Choosing operators to bound the splitting between two spin states: one S–O σ bond and one lone pair of sulfur trioxide

Sulfur trioxide (O₃S, SMILES O=S(=O)=O, with its heavy atoms numbered from the left). Bond lengths in Å: S–O3 1.42. We keep 4 electrons in 5 localized RHF/6-31G* orbitals, and freeze the other 36. Filled in the mean field: 1 = σ(S–O3), 2 = p(O3). Empty: 3 = σ*(S–O3), 4 = outer p(O3), 5 = outer σ(S–O3). Outer orbitals lie beyond the valence shells.

Let a_p and b_p remove an up and a down electron from orbital p, and E_pq = a_p†a_q + b_p†b_q. Then H = Σ h_pq E_pq + ½ Σ (pq|rs) (E_pq E_rs − δ_qr E_ps) is defined by these rounded integrals, with h_pq = h_qp and (pq|rs) = (qp|rs) = (rs|pq). Any others are set to zero. That can drop small repulsion integrals. With that and the rounding, this H is only a model of the active space. Energies are in millihartree.
h11 = −3357, h22 = −2556, h33 = −1722, h44 = −875, h55 = −571, h13 = 353, h15 = 239, h24 = 423, h35 = −326
(11|11) = 845, (11|22) = 645, (11|33) = 640, (11|44) = 530, (11|55) = 556, (22|22) = 719, (22|33) = 536, (22|44) = 601, (22|55) = 537, (33|33) = 549, (33|44) = 467, (33|55) = 477, (44|44) = 542, (44|55) = 470, (55|55) = 475
(12|12) = 69, (13|13) = 140, (14|14) = 17, (15|15) = 64, (23|23) = 28, (24|24) = 130, (25|25) = 35, (34|34) = 28, (35|35) = 97, (45|45) = 19
(11|13) = −95, (11|15) = −90, (11|24) = −134, (11|35) = 194, (22|13) = −140, (22|15) = −63, (22|24) = −171, (22|35) = 142, (33|13) = −67, (33|15) = −73, (33|24) = −112, (33|35) = 130, (44|13) = −112, (44|15) = −56, (44|24) = −132, (44|35) = 110, (55|13) = −101, (55|15) = −62, (55|24) = −96, (55|35) = 110
(12|14) = −16, (12|23) = −22, (12|25) = 23, (12|34) = 37, (12|45) = 26, (13|15) = 75, (13|24) = 87, (13|35) = −75, (14|23) = 20, (14|25) = 6, (14|34) = −14, (14|45) = −5, (15|24) = 58, (15|35) = −60, (23|25) = 3, (23|34) = −16, (23|45) = −8, (24|35) = −70, (25|34) = 8, (25|45) = 8, (34|45) = 15

Let E₁ be the lowest energy of this finite-basis H for 4 electrons with total spin 0 (sector 1), and E₂ that for 4 electrons with total spin 1 (sector 2), in the same orbitals. To bound E₂ − E₁ we need both energies from both sides. ⟨H⟩ is linear in the moments γ_pq = ⟨E_pq⟩ and Γ(pq|rs) = ⟨E_pq E_rs⟩ − δ_qr γ_ps, the spin-free one- and two-electron reduced density matrices (RDMs). As H is real, we can take the state to be real, with γ_pq = γ_qp and Γ(pq|rs) = Γ(rs|pq) = Γ(qp|sr). Minimizing ⟨H⟩ over all values of the moments that meet a chosen set of necessary conditions is a semidefinite program, and gives a lower bound (the variational 2-RDM method, or bootstrap).

Our operators are the excitations E_pq, the triplet excitations M_pq = √6 b_p†a_q, the singlet pairs S_pq = b_q a_p + b_p a_q, the triplet pairs T_pq = √6 a_q a_p, the hole pairs S† and T†, and c_p = √2 a_p and c†. The square roots only clear fractions. Averaging a state over all directions of its spin leaves γ and Γ unchanged, so we always do so, for trial states too. Then γ and Γ determine the averages of our operators' products. Normal ordering gives
⟨E_pq†E_rs⟩ = δ_pr γ_qs + Γ(qp|rs)
⟨M_pq†M_rs⟩ = 3δ_pr γ_qs − Γ(qp|rs) − 2Γ(qs|rp)
⟨S_pq†S_rs⟩ = Γ(pr|qs) + Γ(ps|qr)
For holes, add 2δ_pq w_rs + 2δ_rs w_pq − δ_ps w_rq − δ_rq w_ps to each Γ(pq|rs), where w = δ − γ.

The N-representability conditions that we impose are:
- Sum rules, two for the number of electrons and one for the total spin: in sector 1, Σ γ_pp = 4, Σ_r Γ(pq|rr) = 3γ_pq and Σ_r Γ(pr|rq) = 0, and in sector 2, Σ γ_pp = 4, Σ_r Γ(pq|rr) = 3γ_pq and Σ Γ(pq|qp) = −4.
- Box bounds: 0 ≤ γ_pp ≤ 2, 0 ≤ Γ(pp|qq) ≤ 4, and any other γ is within ±1 and Γ within ±2.
- ⟨A†A⟩ ≥ 0 for each single operator A above.
- The square O†O has ⟨O†O⟩ ≥ 0 for every real combination O of the operators in a chosen basis, so that their moment matrix ⟨A†B⟩ is positive semidefinite. It has a block for each type of operator, and the constant 1 counts as type E. Complete blocks give the P (S, T), Q (S†, T†) and G (E, M) conditions.

This H is small enough to diagonalize, so we do that first. To make a trial state for each sector, we take the main kets of its exact lowest state, and optimize and round their amplitudes. Each trial state, which we don't normalize, gives an upper bound. In its kets, pq creates the singlet pair a_p†b_q† + a_q†b_p†, pp creates a_p†b_p†, and a lone p creates a_p†.
ψ₁ = 1000|11 22⟩ − 49|22 33⟩ − 43|11 44⟩ − 19|11 33⟩ − 19|13 24⟩ − 18|22 35⟩ − 11|15 24⟩ − 11|22 55⟩ − 10|11 55⟩ + 9|12 34⟩ − 4|22 44⟩ + 4|33 44⟩ − 3|15 22⟩ + 2|11 24⟩ + 2|12 45⟩ + |35 44⟩
Its energy is U₁ ≈ −7847.074, and its correlation energy, counted from its first ket, is 27. The orbitals hold 1.99, 1.99, 0.01, 0.01 and 0.00 electrons.

ψ₂ = 200|11 2 3⟩ − 26|11 2 5⟩ + 10|11 3 4⟩ − 9|33 1 2⟩ + 6|11 4 5⟩ + 6|13 2 5⟩ − 5|33 1 4⟩ + 5|33 2 5⟩ + 4|22 1 4⟩ + 4|55 1 2⟩ + 3|15 3 4⟩ − 3|55 2 3⟩
Its energy is U₂ ≈ −7315.208, and its correlation energy, counted from the determinant of its most occupied natural orbitals, is 12.3. The orbitals hold 1.99, 1.00, 0.99, 0.00 and 0.02 electrons. We also solve each sector with complete blocks beforehand, and use those bounds and the exact energies to decide when to stop.

Each sector's gap is its U minus its lower bound, a gain is a rise of that bound, and the window on E₂ − E₁ is the sum of the two gaps. We use one basis for both sectors. We start with the operators that come nearest to annihilating ψ₁:
Block E: all but the constant, E11, E22, E31, E32, E41, E42, E51 and E52
Block M: all but M31, M32, M41, M42, M51 and M52
Block S: all but S11, S12 and S22
Block S†: all but S33†, S34†, S35†, S44†, S45† and S55†
Block T: all but T12
Block T†: all but T34†, T35† and T45†
Block c: c3, c4, c5
Block c†: c1†, c2†
The bounds are then −9644 and −9137.

At each step we look for single operators or groups of up to three that would rule out either sector's minimizer, and shortlist them by cheap estimates that use the trial states. We try each candidate by solving both sectors again, and keep the one that narrows the window most per operator. Those that we show or work through are picked afterwards: the winner, the best for each sector alone, and a sample that favours the better ones. We give each with the lowest eigenvalue that its block would have at each sector's minimizer. It can gain only where that is negative. Choices are made before rounding, and ties or very near ties are broken arbitrarily. Gains, losses and computed bounds follow from the rounded gaps, so a very small gain or loss shows as zero. Moments, matrix entries, weights and other diagnostics are each rounded from unrounded values, so they can disagree in the last digits, or show as zero when small. Numbers are computed in floating point unless they are called proved. Proved bounds are rounded outwards, and their differences come from the printed numbers. By the minimizer we mean the optimal moments, taken near their analytic centre if they aren't unique.

The dual solution is a certificate: it writes ⟨H⟩ as the bound plus nonnegative terms, such as weighted squares. A term's slack is its value in ψ, so the slacks add up to the gap and show where the bound, or ψ, falls short. In a tight certificate, an operator's square can therefore have a large weight only if the operator nearly annihilates ψ. A certificate's split into squares isn't unique, so squares that we quote in different places can come from different splits.

Step 1. The gaps are 1797 and 1822. We try 23 candidates, and show 7.
Sector 1. Terms with most slack, taking at most one from each block: 174(2 + Γ(13|24)) has 332; 150(2 + Γ(13|15)) has 295; 140(2 + Γ(13|13)) has 266.
The minimizer in sector 2 has Γ(13|15) = −2 (−0.03 in ψ₂; coefficient 150 in ⟨H⟩, counting every term with this moment), Γ(13|24) = −2 (−0.03 in ψ₂; coefficient 174 in ⟨H⟩), γ11 = 1.99, γ44 = 0.01, γ55 = 0.02, Γ(13|31) = −0.98, Γ(15|42) = 0.00, Γ(15|51) = −0.02 and Γ(24|42) = 0.00. For O = E31 + 0.8 E15 + 0.8 E24,
⟨O†O⟩ = [γ11 + Γ(13|31)] + 0.64[γ55 + Γ(15|51)] + 0.64[γ44 + Γ(24|42)] + 1.6Γ(13|15) + 1.6Γ(13|24) + 1.28Γ(15|42) = 1.01 + 0.00 + 0.01 − 3.20 − 3.20 + 0.00 = −5.38, against 0.94 in ψ₂.
add | eigenvalue in sector 1 | in sector 2 | gain in sector 1 | in sector 2
E31 | −2.6 | −3.0 | 891 | 896
E31, E42 | −4.0 | −4.4 | 1376 | 1387
E51 | −2.6 | −2.6 | 637 | 620
M42 | −7.8 | −9.0 | 409 | 407
M51 | −7.8 | −7.8 | 455 | 439
S34† | −3.1 | −3.5 | 159 | 157
S44† | −4.0 | −4.0 | 281 | 267
We keep E31, which moves an electron from σ(S–O3) to σ*(S–O3).

Step 2. The gaps are 906 and 926. We try 19 candidates, and show 9.
Sector 1. Terms with most slack: 130(2 + Γ(24|24)) has 249; 116(2 + Γ(15|24)) has 226.
Sector 1. The off-diagonal moments that lower the minimizer's energy most, relative to ψ₁, are Γ(24|24) = −2 (−0.09 in ψ₁; coefficient 130 in ⟨H⟩), Γ(15|24) = −2 (−0.05 in ψ₁; coefficient 116 in ⟨H⟩), Γ(15|15) = −2 (−0.02 in ψ₁; coefficient 64 in ⟨H⟩) and Γ(14|23) = −2 (0.02 in ψ₁; coefficient 40 in ⟨H⟩).
The minimizer in sector 2 has Γ(15|24) = −2 (−0.03 in ψ₂; coefficient 116 in ⟨H⟩), γ22 = 0.99, γ55 = 0.02, Γ(15|51) = −0.02 and Γ(24|42) = 0.00. For O = E15 + 0.8 E42,
⟨O†O⟩ = [γ55 + Γ(15|51)] + 0.64[γ22 + Γ(24|42)] + 1.6Γ(15|24) = 0.00 + 0.63 − 3.20 = −2.57, against 0.59 in ψ₂.
add | eigenvalue 1 | eigenvalue 2 | gain 1 | gain 2
E41 | −2.6 | −2.7 | 135 | 139
E42 | −2.0 | −2.4 | 485 | 491
M41 | −6.3 | −6.6 | 272 | 206
M52 | −7.8 | −8.8 | 233 | 240
S22 | −6.3 | −8.0 | 382 | 398
S35†, S44†, S55† | −7.0 | −7.0 | 486 | 479
S44† | −4.0 | −4.0 | 279 | 255
S44†, S55† | −6.3 | −6.3 | 471 | 453
S55† | −4.0 | −4.0 | 193 | 196
We keep E42, which moves an electron from p(O3) to outer p(O3).

Step 3. The gaps are 421 and 435. We try 20 candidates, and show 9.
Sector 1. Terms with most slack: 64(2 + Γ(15|15)) has 127; 40(2 + Γ(14|23)) has 81; 35(2 + Γ(25|25)) has 69.
Sector 1. Off the diagonal, the energy is lowered most by Γ(15|15) = −2 (−0.02 in ψ₁; coefficient 64 in ⟨H⟩), Γ(14|23) = −2 (0.02 in ψ₁; coefficient 40 in ⟨H⟩) and Γ(25|25) = −2 (−0.02 in ψ₁; coefficient 35 in ⟨H⟩).
Sector 2. Slack in each block or other part of the certificate, leaving out any that rounds to zero: box bounds 402, E 27, M 1, S 2, S† 2, T 1.
Sector 2. Terms with most slack: 64(2 + Γ(15|15)) has 126; 40(2 + Γ(14|23)) has 80; 35(2 + Γ(25|25)) has 70.
The minimizer in sector 1 has Γ(14|23) = −2 (0.02 in ψ₁; coefficient 40 in ⟨H⟩). For A = S12† and B = S34†,
⟨A†A⟩ = 2 − γ11 − γ22 + Γ(11|22) + Γ(12|21) = 0.00
⟨A†B⟩ = Γ(13|24) + Γ(14|23) = −2.10, ⟨B†B⟩ = 2 − γ33 − γ44 + Γ(33|44) + Γ(34|43) = 1.98
So O = A + 0.6B has ⟨O†O⟩ = −1.8, against 0.63 in ψ₁.
add | eigenvalue 1 | eigenvalue 2 | gain 1 | gain 2
E32, E41, E52 | −5.1 | −5.6 | 271 | 284
E32, E52 | −4.0 | −4.7 | 237 | 250
E41, E52 | −4.0 | −4.3 | 215 | 221
M32 | −6.3 | −8.0 | 140 | 135
M41 | −4.4 | −4.6 | 129 | 62
M42 | −3.5 | −4.4 | 107 | 104
S11 | −4.0 | −4.3 | 168 | 169
S34† | −1.3 | −1.8 | 80 | 85
S55† | −4.0 | −4.0 | 193 | 196
We keep S55†, which puts a singlet pair into outer σ(S–O3). The new certificate in sector 2 has S55† in the square of S11† − 0.84 S15† + 0.55 S22† + 0.13 S55† + …, with weight 125, and its cross terms with S55† supply all of the coefficient 64 of Γ(15|15) in ⟨H⟩.

Step 4. The gaps are 228.1 and 239.3. We try 19 candidates, and show 5.
Sector 1. Off the diagonal, the energy is lowered most by Γ(14|23) = −2 (0.02 in ψ₁; coefficient 40 in ⟨H⟩), Γ(23|23) = −2 (−0.04 in ψ₁; coefficient 28 in ⟨H⟩), Γ(14|14) = −2 (−0.01 in ψ₁; coefficient 17 in ⟨H⟩) and Γ(14|25) = −2 (0.02 in ψ₁; coefficient 12 in ⟨H⟩).
The minimizer in sector 2 has Γ(14|14) = −2 (0.00 in ψ₂; coefficient 17 in ⟨H⟩). For A = M14 and B = M41,
⟨A†A⟩ = 3γ44 − 2Γ(11|44) − Γ(14|41) = 0.01
⟨A†B⟩ = −3Γ(14|14) = 6, ⟨B†B⟩ = 3γ11 − 2Γ(11|44) − Γ(14|41) = 5.88
So O = A − 0.6B has ⟨O†O⟩ = −5.1, against 2.2 in ψ₂.
add | eigenvalue 1 | eigenvalue 2 | gain 1 | gain 2
E32 | −2.6 | −3.5 | 144.0 | 152.7
E32, E41 | −4.0 | −4.6 | 202.2 | 209.9
M31 | −2.1 | −3.7 | 84.1 | 86.0
M41 | −4.4 | −4.5 | 124.0 | 60.1
S34† | −1.3 | −1.7 | 79.8 | 81.9
We keep E32, which moves an electron from p(O3) to σ*(S–O3).

Step 5. The gaps are 84.1 and 86.6. We try 16 candidates, and show 9.
Sector 2. Slack by part: box bounds 58, E 18, M 1, S 1, S† 8, T 1.
The minimizer in sector 2 has Γ(14|14) = −2 (0.00 in ψ₂; coefficient 17 in ⟨H⟩), γ11 = 1.98, γ44 = 0.02 and Γ(14|41) = −0.01. For O = E14 + 0.6 E41,
⟨O†O⟩ = [γ44 + Γ(14|41)] + 0.36[γ11 + Γ(14|41)] + 1.2Γ(14|14) = 0.01 + 0.71 − 2.40 = −1.68, against 0.72 in ψ₂.
add | eigenvalue 1 | eigenvalue 2 | gain 1 | gain 2
E41 | −2.0 | −2.0 | 58.2 | 57.2
E51 | −0.013 | −0.013 | 6.4 | 6.0
E52 | −1.2 | −1.6 | 24.4 | 25.3
M41 | −4.1 | −4.1 | 56.8 | 55.9
M52 | −0.68 | −1.1 | 22.1 | 23.7
S12 | −1.3 | −1.6 | 25.0 | 26.1
S22 | −0.052 | −0.21 | 5.4 | 5.7
S44† | −2.5 | −2.5 | 38.2 | 35.2
T12 | −0.57 | −1.0 | 22.3 | 21.9
We keep E41, which moves an electron from σ(S–O3) to outer p(O3).

Step 6. The gaps are 25.91 and 29.37. We try 22 candidates, and show 6.
The minimizer in sector 1 has Γ(13|13) = −0.19 (−0.10 in ψ₁; coefficient 140 in ⟨H⟩), Γ(15|15) = −0.11 (−0.02 in ψ₁; coefficient 64 in ⟨H⟩), Γ(11|11) = 1.97, Γ(33|33) = 0.003, Γ(35|35) = −0.001 and Γ(55|55) = 0.00. For O = S33 + 0.6 S55 + 0.1 S11,
⟨O†O⟩ = 2Γ(33|33) + 0.72Γ(55|55) + 0.02Γ(11|11) + 2.4Γ(35|35) + 0.4Γ(13|13) + 0.24Γ(15|15) = 0.006 + 0.000 + 0.039 − 0.002 − 0.076 − 0.026 = −0.059, against 0.010 in ψ₁.
add | eigenvalue 1 | eigenvalue 2 | gain 1 | gain 2
E51 | −0.014 | −0.013 | 6.77 | 5.89
E52 | −0.0040 | −0.018 | 0.46 | 1.92
M51 | −0.036 | −0.037 | 4.11 | 3.75
S11 | −0.059 | −0.043 | 8.39 | 8.19
S33† | −0.046 | −0.18 | 6.62 | 6.28
S45† | −0.0066 | −0.0086 | 0.40 | 0.63
We keep S11, which takes a singlet pair from σ(S–O3). The new certificate in sector 1 has S11 in the square of S35 + 0.62 S55 + 0.61 S33 + 0.08 S11 + …, with weight 226, and its cross terms with S11 supply 74 of the coefficient 150 of Γ(13|15) in ⟨H⟩.

Step 7. The gaps are 17.52 and 21.18. We try 21 candidates, and show 6.
Sector 1. Slack by part: E 9.3, M 1.5, S 2.6, S† 3.8, T 0.3.
The minimizer in sector 1 has Γ(25|25) = −0.14 (−0.02 in ψ₁; coefficient 35 in ⟨H⟩), Γ(24|24) = −0.17 (−0.09 in ψ₁; coefficient 130 in ⟨H⟩), Γ(22|22) = 1.97, Γ(44|44) = 0.000, Γ(45|45) = 0.000 and Γ(55|55) = 0.002. For O = S44 + 0.8 S55 + 0.1 S22,
⟨O†O⟩ = 2Γ(44|44) + 1.28Γ(55|55) + 0.02Γ(22|22) + 3.2Γ(45|45) + 0.4Γ(24|24) + 0.32Γ(25|25) = 0.000 + 0.003 + 0.039 + 0.000 − 0.068 − 0.045 = −0.071, against 0.010 in ψ₁.
add | eigenvalue 1 | eigenvalue 2 | gain 1 | gain 2
1 | −0.000078 | −0.018 | 0.02 | 1.00
E11 | −0.000087 | −0.020 | 0.03 | 1.10
M52 | −0.035 | −0.031 | 2.98 | 1.19
S22 | −0.060 | −0.22 | 6.81 | 4.85
S33†, S44† | −0.048 | −0.16 | 5.88 | 5.32
S44† | −0.029 | −0.0065 | 2.58 | 1.03
We keep S22, which takes a singlet pair from p(O3). To see why S44 and S22 go together, note that S44|11 44⟩ = S22|11 22⟩. These kets have amplitudes −43 and 1000 in ψ₁, so they cancel in S44 + 0.043 S22. Its square averages to 0.000079 in ψ₁, against 0.0075 for S44 alone. The new certificate in sector 1 has S22 in the square of S44 + 0.82 S55 + 0.4 S33 + 0.07 S22 + …, with weight 147, and its cross terms with S22 supply 42 of the coefficient 130 of Γ(24|24) in ⟨H⟩.

Step 8. The gaps are 10.71 and 16.33. We try 23 candidates, and show 10.
Sector 1. Slack by part: E 7.0, M 1.1, S 2.0, S† 0.3, T 0.3.
Sector 1. Terms with most slack: the square of E15 + 0.72 E13 + 0.7 E24 − 0.14 E35 + … with weight 490 has 3.2; the square of S34 + 0.44 S45 − 0.19 S25 + 0.08 S23 + … with weight 303 has 1.1.
The minimizer in sector 2 has Γ(13|13) = −0.10 (−0.01 in ψ₂; coefficient 140 in ⟨H⟩) and Γ(11|35) = −0.248 (−0.256 in ψ₂; coefficient 388 in ⟨H⟩). For A = M15, B = M13, C = M31 and D = M51,
⟨A†A⟩ = 3γ55 − 2Γ(11|55) − Γ(15|51) = 0.011
⟨A†B⟩ = 3γ35 − 2Γ(11|35) − Γ(13|51) = 0.0056, ⟨B†B⟩ = 3γ33 − 2Γ(11|33) − Γ(13|31) = 0.038
⟨A†C⟩ = −3Γ(13|15) = 0.160, ⟨B†C⟩ = −3Γ(13|13) = 0.288, ⟨C†C⟩ = 3γ11 − 2Γ(11|33) − Γ(13|31) = 3.04
⟨A†D⟩ = −3Γ(15|15) = 0.15, ⟨B†D⟩ = −3Γ(13|15) = 0.16, ⟨C†D⟩ = −2Γ(11|35) − Γ(13|51) = 0.37, ⟨D†D⟩ = 3γ11 − 2Γ(11|55) − Γ(15|51) = 5.89
So O = A + 0.7B − 0.1C − 0.04D has ⟨O†O⟩ = −0.013, against 0.022 in ψ₂.
add | eigenvalue 1 | eigenvalue 2 | gain 1 | gain 2
E52 | −0.00073 | −0.011 | 0.09 | 1.12
M31, M42, M51 | −0.061 | −0.035 | 5.04 | 4.23
M31, M51 | −0.030 | −0.027 | 3.12 | 3.91
M42, M51 | −0.024 | −0.017 | 1.59 | 1.29
M52 | −0.0084 | −0.017 | 0.73 | 1.02
S12 | −0.026 | −0.027 | 4.87 | 2.35
S33† | −0.013 | −0.15 | 0.70 | 4.36
S34†, S45† | −0.019 | −0.010 | 1.45 | 0.84
S35† | −0.0030 | −0.012 | 0.07 | 0.82
T12 | −0.0013 | −0.000053 | 0.15 | 0.01
We keep S12, which takes a singlet pair from σ(S–O3) and p(O3). Note that S34|13 24⟩ = S12|11 22⟩ and S34|12 34⟩ = −2 S12|11 22⟩. In ψ₁, |13 24⟩, |12 34⟩ and |11 22⟩ have amplitudes −19, 9 and 1000, so they cancel in S34 + 0.037 S12. Its square averages to 0.000014 in ψ₁, against 0.0027 for S34 alone. The new certificate in sector 1 has S12 in the square of S34 + 0.67 S45 + 0.08 S25 + 0.06 S12 + …, with weight 342, and its cross terms with S12 supply 39 of the coefficient 40 of Γ(14|23) in ⟨H⟩.

Step 9. The gaps are 5.84 and 13.98. We try 19 candidates, and show 10.
Sector 1. Terms with most slack: the square of E15 + 0.9 E24 + 0.78 E13 − 0.16 E35 + … with weight 374 has 2.0; the square of M34 + 0.96 M12 + 0.47 M54 − 0.42 M45 + … with weight 61 has 0.9; the square of S55 + 0.75 S33 + 0.37 S35 + 0.24 S44 + … with weight 234 has 0.7.
Sector 2. Slack by part: E 7.5, M 0.7, S 3.7, S† 1.5, T 0.5, T† 0.1.
Sector 2. Off the diagonal, the energy is lowered most by Γ(13|13) = −0.09 (−0.01 in ψ₂; coefficient 140 in ⟨H⟩), Γ(24|35) = 0.063 (0.030 in ψ₂; coefficient −140 in ⟨H⟩) and Γ(13|15) = −0.054 (−0.026 in ψ₂; coefficient 150 in ⟨H⟩).
The minimizer in sector 1 has Γ(15|24) = −0.082 (−0.048 in ψ₁; coefficient 116 in ⟨H⟩) and Γ(15|15) = −0.06 (−0.02 in ψ₁; coefficient 64 in ⟨H⟩). For A = E15, B = E42 and C = E51,
⟨A†A⟩ = γ55 + Γ(15|51) = 0.00438
⟨A†B⟩ = Γ(15|24) = −0.082, ⟨B†B⟩ = γ22 + Γ(24|42) = 1.99
⟨A†C⟩ = Γ(15|15) = −0.059, ⟨B†C⟩ = Γ(15|42) = 0.01, ⟨C†C⟩ = γ11 + Γ(15|51) = 1.99
So O = A + 0.04B + 0.03C has ⟨O†O⟩ = −0.00072, against 0.0019 in ψ₁.
add | eigenvalue 1 | eigenvalue 2 | gain 1 | gain 2
E11 | −0.00025 | −0.0075 | 0.05 | 0.46
E51 | −0.0059 | −0.0034 | 3.29 | 2.21
E52 | −0.0015 | −0.0049 | 0.26 | 0.38
M31, M42 | −0.0089 | −0.014 | 0.56 | 0.52
M31, M42, M51 | −0.010 | −0.021 | 0.78 | 2.47
M51 | −0.00073 | −0.0027 | 0.06 | 0.32
S33† | −0.0081 | −0.15 | 0.35 | 4.13
S33†, S35†, S44† | −0.014 | −0.16 | 0.96 | 5.04
S35† | 0.0002 | −0.011 | 0.00 | 0.87
S44† | −0.0017 | −0.00052 | 0.04 | 0.05
We keep E51, which moves an electron from σ(S–O3) to outer σ(S–O3).

Step 10. The gaps are 2.549 and 11.77. We try 19 candidates, and show 7.
The minimizer in sector 2 has Γ(13|13) = −0.10 (−0.01 in ψ₂; coefficient 140 in ⟨H⟩). For A = S11† and B = S33†,
⟨A†A⟩ = 4 − 4γ11 + 2Γ(11|11) = 0.00
⟨A†B⟩ = 2Γ(13|13) = −0.20, ⟨B†B⟩ = 4 − 4γ33 + 2Γ(33|33) = 0.08
So O = A + 0.8B has ⟨O†O⟩ = −0.27, against 0.029 in ψ₂.
add | eigenvalue 1 | eigenvalue 2 | gain 1 | gain 2
E52 | −0.00065 | −0.0039 | 0.098 | 0.26
M31, M42 | −0.010 | −0.021 | 0.604 | 1.27
M32 | −0.000042 | −0.0017 | 0.003 | 0.13
S33† | −0.0080 | −0.17 | 0.329 | 4.67
S34† | −0.00033 | −0.0027 | 0.001 | 0.15
S35† | 0.0002 | −0.0089 | 0.000 | 0.67
S44† | −0.0010 | −0.00050 | 0.010 | 0.04
We keep S33†, which puts a singlet pair into σ*(S–O3).

Step 11. The gaps are 2.220 and 7.10. We try 18 candidates, and show 10.
The minimizer in sector 1 has Γ(12|12) = −0.0007 (0.0024 in ψ₁; coefficient 69 in ⟨H⟩) and Γ(13|13) = −0.112 (−0.098 in ψ₁; coefficient 140 in ⟨H⟩). For A = S11†, B = S22†, C = S33† and D = S35†,
⟨A†A⟩ = 4 − 4γ11 + 2Γ(11|11) = 0.01542
⟨A†B⟩ = 2Γ(12|12) = −0.0013, ⟨B†B⟩ = 4 − 4γ22 + 2Γ(22|22) = 0.011
⟨A†C⟩ = 2Γ(13|13) = −0.2231, ⟨B†C⟩ = 2Γ(23|23) = −0.040, ⟨C†C⟩ = 4 − 4γ33 + 2Γ(33|33) = 3.98
⟨A†D⟩ = 2Γ(13|15) = −0.078, ⟨B†D⟩ = 2Γ(23|25) = 0.004, ⟨C†D⟩ = −2γ35 + 2Γ(33|35) = 0.00, ⟨D†D⟩ = 2 − γ33 − γ55 + Γ(33|55) + Γ(35|53) = 1.99
So O = A + 0.3B + 0.06C + 0.04D has ⟨O†O⟩ = −0.0012, against 0.0021 in ψ₁.
add | eigenvalue 1 | eigenvalue 2 | gain 1 | gain 2
1 | −0.00085 | −0.0043 | 0.041 | 0.10
E22 | −0.00084 | −0.0094 | 0.040 | 0.06
E52 | −0.00027 | −0.0030 | 0.023 | 0.18
M31 | −0.0012 | −0.0053 | 0.068 | 0.24
M31, M42 | −0.010 | −0.0053 | 0.786 | 0.24
M51 | −0.00042 | −0.0021 | 0.043 | 0.20
M52 | −0.00046 | −0.000034 | 0.020 | 0.00
S34† | −0.00011 | −0.0031 | 0.000 | 0.26
S35† | −0.0024 | −0.012 | 0.238 | 0.38
S44† | −0.0045 | −0.00063 | 0.224 | 0.06
We keep S35†, which puts a singlet pair into σ*(S–O3) and outer σ(S–O3). Note that S13†|13 2 5⟩ = 2 S35†|11 2 3⟩. These kets have amplitudes 6 and 200 in ψ₂, so they cancel in S13† − 0.06 S35†. Its square averages to 0.0010 in ψ₂, against 0.0047 for S13† alone. The new certificate in sector 2 has S35† in the square of S11† − S13† + 0.53 S22† + 0.09 S35† + …, with weight 74, and its cross terms with S35† supply 28 of the coefficient 150 of Γ(13|15) in ⟨H⟩.

Step 12. The gaps are 1.982 and 6.72. We try 17 candidates, and show 8.
Sector 1. Slack by part: E 0.50, M 0.65, S 0.47, S† 0.14, T 0.22.
Sector 1. Terms with most slack: the square of M34 + 0.81 M12 + 0.37 M54 + 0.25 M43 + … with weight 61 has 0.44; the square of E24 − 0.26 E35 + 0.11 E15 + 0.08 E33 + … with weight 459 has 0.20; the square of S34 + 0.58 S25 + 0.25 S45 − 0.13 S14 + … with weight 270 has 0.18.
The minimizer in sector 2 has Γ(12|25) = −0.01 (0.03 in ψ₂; coefficient 46 in ⟨H⟩). For A = E12, B = E32, C = E54 and D = E52,
⟨A†A⟩ = γ22 + Γ(12|21) = 0.0018
⟨A†B⟩ = Γ(12|23) = 0.0029, ⟨B†B⟩ = γ22 + Γ(23|32) = 0.0216
⟨A†C⟩ = Γ(12|45) = −0.0023, ⟨B†C⟩ = Γ(23|54) = −0.0046, ⟨C†C⟩ = γ44 + Γ(45|54) = 0.0056
⟨A†D⟩ = Γ(12|25) = −0.011, ⟨B†D⟩ = Γ(23|52) = 0.128, ⟨C†D⟩ = γ24 + Γ(25|54) = −0.050, ⟨D†D⟩ = γ22 + Γ(25|52) = 0.98
So O = A − 0.7B + 0.7C + 0.1D has ⟨O†O⟩ = −0.0050, against 0.0019 in ψ₂.
add | eigenvalue 1 | eigenvalue 2 | gain 1 | gain 2
E11 | −0.0013 | −0.0018 | 0.059 | 0.09
E52 | −0.00026 | −0.0045 | 0.026 | 0.49
M31 | −0.0010 | −0.0030 | 0.073 | 0.14
M31, M42 | −0.010 | −0.0030 | 0.875 | 0.14
M52 | −0.00055 | −0.00015 | 0.028 | 0.01
S34† | −0.00037 | −0.0038 | 0.004 | 0.36
T12 | −0.00060 | −0.0015 | 0.055 | 0.09
T35† | −0.000088 | 0.0004 | 0.002 | 0.00
We keep E52, which moves an electron from p(O3) to outer σ(S–O3). Note that E54|11 3 4⟩ = −E52|11 2 3⟩. These kets have amplitudes 10 and 200 in ψ₂, so they cancel in E54 + 0.05 E52. Its square averages to 0.0013 in ψ₂, against 0.0037 for E54 alone. The new certificate in sector 2 has E52 in the square of E12 + 0.45 E54 + 0.37 E25 + 0.04 E52 + …, with weight 323, and its cross terms with E52 supply 23 of the coefficient 46 of Γ(12|25) in ⟨H⟩.

Step 13. The gaps are 1.956 and 6.23. We try 19 candidates, and show 9.
The minimizer in sector 1 has Γ(14|23) = −0.02 (0.02 in ψ₁; coefficient 40 in ⟨H⟩) and Γ(24|24) = −0.104 (−0.086 in ψ₁; coefficient 130 in ⟨H⟩). For A = M24, B = M13, C = M31 and D = M42,
⟨A†A⟩ = 3γ44 − 2Γ(22|44) − Γ(24|42) = 0.017
⟨A†B⟩ = −2Γ(12|43) − Γ(13|42) = 0.0046, ⟨B†B⟩ = 3γ33 − 2Γ(11|33) − Γ(13|31) = 0.021
⟨A†C⟩ = −Γ(13|24) − 2Γ(14|23) = 0.120, ⟨B†C⟩ = −3Γ(13|13) = 0.33, ⟨C†C⟩ = 3γ11 − 2Γ(11|33) − Γ(13|31) = 5.96
⟨A†D⟩ = −3Γ(24|24) = 0.311, ⟨B†D⟩ = −Γ(13|24) − 2Γ(14|23) = 0.12, ⟨C†D⟩ = −2Γ(12|43) − Γ(13|42) = 0.00, ⟨D†D⟩ = 3γ22 − 2Γ(22|44) − Γ(24|42) = 5.97
So O = A + 0.9B − 0.07C − 0.07D has ⟨O†O⟩ = −0.016, against 0.0058 in ψ₁.
add | eigenvalue 1 | eigenvalue 2 | gain 1 | gain 2
1 | −0.0011 | −0.0064 | 0.066 | 0.25
E22 | −0.0011 | −0.014 | 0.066 | 0.31
M31, M42 | −0.010 | −0.0018 | 0.872 | 0.05
M31, M51 | −0.00094 | −0.0035 | 0.076 | 0.29
M52 | −0.00036 | 0 | 0.013 | 0.00
S34† | −0.00035 | −0.0031 | 0.003 | 0.13
S34†, S45† | −0.00063 | −0.0031 | 0.010 | 0.14
S45† | 0 | −0.000010 | 0.000 | 0.00
T12 | −0.00050 | −0.00066 | 0.065 | 0.07
We keep M31 and M42. Note that M24|11 44⟩ = −M42|11 22⟩. These kets have amplitudes −43 and 1000 in ψ₁, so they cancel in M24 − 0.043 M42. Its square averages to 0.00053 in ψ₁, against 0.012 for M24 alone.

Step 14. The gaps are 1.084 and 6.18. We try 11 candidates, and show 7.
Sector 2. Terms with most slack: the square of E13 − 0.94 E35 + 0.67 E15 + 0.64 E24 + … with weight 316 has 0.9; the square of S33 + 0.98 S15 + 0.82 S35 + 0.26 S55 + … with weight 79 has 0.8.
Sector 2. Off the diagonal, the energy is lowered most by Γ(13|24) = −0.055 (−0.026 in ψ₂; coefficient 174 in ⟨H⟩), γ15 = −0.036 (−0.029 in ψ₂; coefficient 478 in ⟨H⟩) and γ24 = −0.0534 (−0.0510 in ψ₂; coefficient 846 in ⟨H⟩).
The minimizer in sector 1 has Γ(12|12) = 0.0007 (0.0024 in ψ₁; coefficient 69 in ⟨H⟩) and Γ(14|14) = −0.024 (−0.008 in ψ₁; coefficient 17 in ⟨H⟩). For A = S22†, B = S11†, C = S33† and D = S44†,
⟨A†A⟩ = 4 − 4γ22 + 2Γ(22|22) = 0.0094
⟨A†B⟩ = 2Γ(12|12) = 0.0015, ⟨B†B⟩ = 4 − 4γ11 + 2Γ(11|11) = 0.0142
⟨A†C⟩ = 2Γ(23|23) = −0.066, ⟨B†C⟩ = 2Γ(13|13) = −0.196, ⟨C†C⟩ = 4 − 4γ33 + 2Γ(33|33) = 3.98
⟨A†D⟩ = 2Γ(24|24) = −0.177, ⟨B†D⟩ = 2Γ(14|14) = −0.048, ⟨C†D⟩ = 2Γ(34|34) = 0.01, ⟨D†D⟩ = 4 − 4γ44 + 2Γ(44|44) = 3.98
So O = A + 0.6B + 0.05C + 0.05D has ⟨O†O⟩ = −0.0027, against 0.0021 in ψ₁.
add | eigenvalue 1 | eigenvalue 2 | gain 1 | gain 2
1 | −0.0018 | −0.0060 | 0.092 | 0.26
E11 | −0.0018 | −0.0062 | 0.092 | 0.24
E22 | −0.0018 | −0.013 | 0.092 | 0.28
M32 | −0.00072 | −0.0027 | 0.028 | 0.26
M51 | −0.0015 | −0.0027 | 0.141 | 0.28
S44† | −0.0048 | −0.00071 | 0.285 | 0.10
T12 | −0.000023 | −0.00070 | 0.003 | 0.07
We keep M51, which moves an electron from σ(S–O3) to outer σ(S–O3) and flips its spin.

Step 15. The gaps are 0.943 and 5.90. We try 12 candidates, and show 7.
Sector 1. Slack by part: E 0.35, M 0.09, S 0.16, S† 0.19, T 0.15.
Sector 1. Terms with most slack: the square of S11† + 0.38 S22† + 0.06 S33† + 0.04 S35† + … with weight 109 has 0.19; the square of E13 + 0.84 E15 + 0.81 E24 − 0.28 E35 + … with weight 395 has 0.13; the square of T15 − 0.53 T24 + 0.39 T13 − 0.08 T35 with weight 55 has 0.11.
The minimizer in sector 1 has Γ(12|12) = 0.0009 (0.0024 in ψ₁; coefficient 69 in ⟨H⟩) and Γ(14|14) = −0.023 (−0.008 in ψ₁; coefficient 17 in ⟨H⟩). For A = S22†, B = S11†, C = S33† and D = S44†,
⟨A†A⟩ = 4 − 4γ22 + 2Γ(22|22) = 0.0085
⟨A†B⟩ = 2Γ(12|12) = 0.0019, ⟨B†B⟩ = 4 − 4γ11 + 2Γ(11|11) = 0.0140
⟨A†C⟩ = 2Γ(23|23) = −0.068, ⟨B†C⟩ = 2Γ(13|13) = −0.197, ⟨C†C⟩ = 4 − 4γ33 + 2Γ(33|33) = 3.98
⟨A†D⟩ = 2Γ(24|24) = −0.178, ⟨B†D⟩ = 2Γ(14|14) = −0.046, ⟨C†D⟩ = 2Γ(34|34) = 0.01, ⟨D†D⟩ = 4 − 4γ44 + 2Γ(44|44) = 3.98
So O = A + 0.6B + 0.05C + 0.05D has ⟨O†O⟩ = −0.0034, against 0.0021 in ψ₁.
add | eigenvalue 1 | eigenvalue 2 | gain 1 | gain 2
1 | −0.0019 | −0.0035 | 0.103 | 0.18
E11 | −0.0019 | −0.0030 | 0.103 | 0.19
M32 | −0.00089 | −0.0026 | 0.030 | 0.25
M32, M41 | −0.0016 | −0.0030 | 0.045 | 0.31
M41, M52 | −0.00078 | −0.000040 | 0.031 | 0.00
S34† | 0 | −0.0017 | 0.000 | 0.05
S44† | −0.0051 | −0.00060 | 0.333 | 0.06
We keep S44†, which puts a singlet pair into outer p(O3).

Step 16. The gaps are 0.610 and 5.84. We try 8 candidates.
Sector 2. Slack by part: E 2.7, M 0.3, S 1.5, S† 1.0, T 0.3.
The minimizer in sector 2 has Γ(11|44) = 0.0110 (0.0081 in ψ₂) and Γ(13|24) = −0.054 (−0.026 in ψ₂; coefficient 174 in ⟨H⟩). For A = M14, B = M32 and C = M23,
⟨A†A⟩ = 3γ44 − 2Γ(11|44) − Γ(14|41) = 0.0056
⟨A†B⟩ = −2Γ(13|24) − Γ(14|23) = 0.108, ⟨B†B⟩ = 3γ22 − 2Γ(22|33) − Γ(23|32) = 2.01
⟨A†C⟩ = −2Γ(12|34) − Γ(14|32) = 0.054, ⟨B†C⟩ = −3Γ(23|23) = 0.00, ⟨C†C⟩ = 3γ33 − 2Γ(22|33) − Γ(23|32) = 1.96
So O = A − 0.05B − 0.03C has ⟨O†O⟩ = −0.0017, against 0.0020 in ψ₂.
add | eigenvalue 1 | eigenvalue 2 | gain 1 | gain 2
1 | −0.0028 | −0.0035 | 0.095 | 0.19
E11 | −0.0028 | −0.0031 | 0.096 | 0.20
E22 | −0.0028 | −0.0078 | 0.095 | 0.17
M32 | −0.0011 | −0.0027 | 0.023 | 0.26
M41 | −0.0014 | −0.000004 | 0.016 | 0.00
M52 | −0.00039 | −0.000017 | 0.017 | 0.00
S34† | 0 | −0.0020 | 0.000 | 0.08
T12 | −0.000078 | −0.00061 | 0.013 | 0.04
We keep E11, which counts the electrons in σ(S–O3). The new certificate in sector 2 has E11 in the square of E13 − 0.61 E35 − 0.42 E15 − 0.08 E11 + …, with weight 291, and its cross terms with E11 supply −45 of the coefficient −190 of Γ(11|13) in ⟨H⟩.

With 17 operators added, the gaps are 0.514 and 5.64. We stop here, because little is left to gain in this way. Complete blocks would leave 0.396 and 4.66. This is what each of the earlier choices is now worth:
operators | loss in sector 1 if removed | in sector 2
E31 | 15.88 | 4.14
E42 | 16.69 | 5.58
S55† | 0.215 | 0.21
E32 | 0.051 | 0.26
E41 | 0.079 | 0.15
S11 | 0.655 | 0.79
S22 | 1.047 | 2.49
S12 | 0.025 | 0.65
E51 | 3.23 | 2.04
S33† | 0.776 | 2.31
S35† | 0.161 | 0.08
E52 | 0.035 | 0.51
M31, M42 | 1.181 | 0.11
M51 | 0.207 | 0.22
S44† | 0.326 | 0.07

The sum-of-squares certificate for the conditions that we chose, rounded to rational numbers and verified in exact arithmetic, proves E₁ ≥ −7847.589. These are some of its main squares:
weight | operator | slack
625 | E24 + 0.23 E13 + 0.23 E15 − 0.06 E53 + … | 0.06
450 | E13 + 0.82 E15 − 0.23 E35 + 0.08 E33 + … | 0.07
118 | M11 + 0.79 M44 + 0.75 M22 + 0.71 M35 + … | 0.03
78 | M24 + 0.86 M13 + 0.51 M15 + 0.1 M35 + … | 0.02
Since E24 takes an electron from the nearly empty outer p(O3), it nearly annihilates ψ₁, and its square averages to only 0.0092 there.

The sum-of-squares certificate for the conditions that we chose, rounded to rational numbers and verified in exact arithmetic, proves E₂ ≥ −7320.86. These are some of its main squares:
weight | operator | slack
501 | E15 − 0.48 E35 + 0.4 E24 + 0.23 E13 + … | 0.4
392 | E13 − 0.74 E35 + 0.23 E24 + 0.09 E44 + … | 0.7
92 | T15 − 0.74 T35 + 0.16 T13 | 0.1
67 | M35 − 0.67 M13 + 0.64 M55 + 0.59 M11 + … | 0.1
Since E15 puts an electron into the nearly full σ(S–O3), it nearly annihilates ψ₂, and its square averages to only 0.0032 there.

With the trial states, we have proved −7847.59 ≤ E₁ ≤ −7847.07 and −7320.86 ≤ E₂ ≤ −7315.20, and so 526.21 ≤ E₂ − E₁ ≤ 532.39. In particular, sector 1 is the lower. This holds for this rounded H, and is not a bound for the real molecule. Our earlier diagonalization gave E₂ − E₁ ≈ 531.22.